Glauber dynamics of the Widom–Rowlinson mixture on the diamond lattice

Every site of the diamond lattice (each site has 4 neighbours) has a particle A or B, or none (0). A configuration's weight has a factor 0 per bond that joins A to B and 1/4 per particle. At rate 1 each site is redrawn given the rest. Bound the generator's least nonzero decay rate Δ, for all large periodic systems whose sides are multiples of 6 cells.

All bounds and ranges are rounded outwards (lower limits down, upper ones up). The percentage width comes from the printed bounds.

Dobrushin's bound. A one-site difference between two coupled copies heals at rate 1. It spreads to a neighbour no faster than its influence, the total variation by which it changes that neighbour's law. So Δ ≥ 1 − Σ influence. Throughout, outside neighbours are treated as independent, even if shared or adjacent, which only adds cases. A site's law, as one neighbour (the partner) changes, with one row for each value of its odds, up to symmetry:
other neighbours | odds A:0:B without the partner | odds if the partner is A, 0, B | influence
AAB | 0:1:0 | 0:1:0, 0:1:0, 0:1:0 | 0
000 | 1:4:1 | 1:4:0, 1:4:1, 0:4:1 | 1/5
AAA | 1:4:0 | 1:4:0, 1:4:0, 0:1:0 | 1/5
Here 1 − (4·1/5) gives Δ ≥ 1/5.

Pairs. Minus the generator is a sum H of projectors hₓ = 1 − (conditional average over site x), which commute unless adjacent, so H² ≥ H + Σ{h,h′} over bonds. Also {h,h′} ≥ −c(h + h′), with c the two sites' maximal correlation given the rest. The largest distinct values:
their odds without each other | joint weights | c²
1:4:0, 0:4:1 | [[0,1,0], [0,4,1], [0,0,0]] | 1²/(1·5·5·1) = 1/25
So the largest c equals the largest influence, and this gains nothing on Dobrushin.

Clusters. A semidefinite program shares the products in H² among the bonds and the connected sets of k sites, so that each set's Σb{h,h′} + Σah is ≥ 0 for every boundary. Then Δ ≥ 1 − Σa, summed over the sets that contain a site.
k | shapes | boundary cases | Δ ≥ (each a constant) | Δ ≥ (each a depends on the neighbours) | unknowns in the latter | seconds
2 | 1 | 9 | 0.199 | 0.199 | 7 | 0.02
3 | 1 | 48 | 0.269 | 0.297 | 27 | 0.1
Without the positive products of non-neighbours, k = 3 gives 0.230.

Upper bound. Δ ≤ ⟨H²⟩/⟨H⟩ for any test function. Take Σεₓuₓ, with u = 1, 0, −1 on A, 0, B and ε of one sign. With dₓ = hₓuₓ, the ratio is 1 + 2Σ_bonds Re(ε*ε′)⟨dd′⟩/Σ_sites |ε|²⟨d²⟩. Each average lies between its extremes over all boundary conditions of a surrounding patch:
patch | ⟨d²⟩ | ⟨dd′⟩ | Δ ≤
8 sites (0.02 s) | 0.171 to 0.3 | −0.0565 to −0.0207 | 0.724
10 sites (0.06 s) | 0.171 to 0.282 | −0.0531 to −0.0207 | 0.707
12 sites (0.4 s) | 0.171 to 0.27 | −0.0508 to −0.0207 | 0.694
Per cell, the last is 1 + (−8·0.0207)/(2·0.27). So 0.297 ≤ Δ ≤ 0.694, a width of 57% of the upper bound.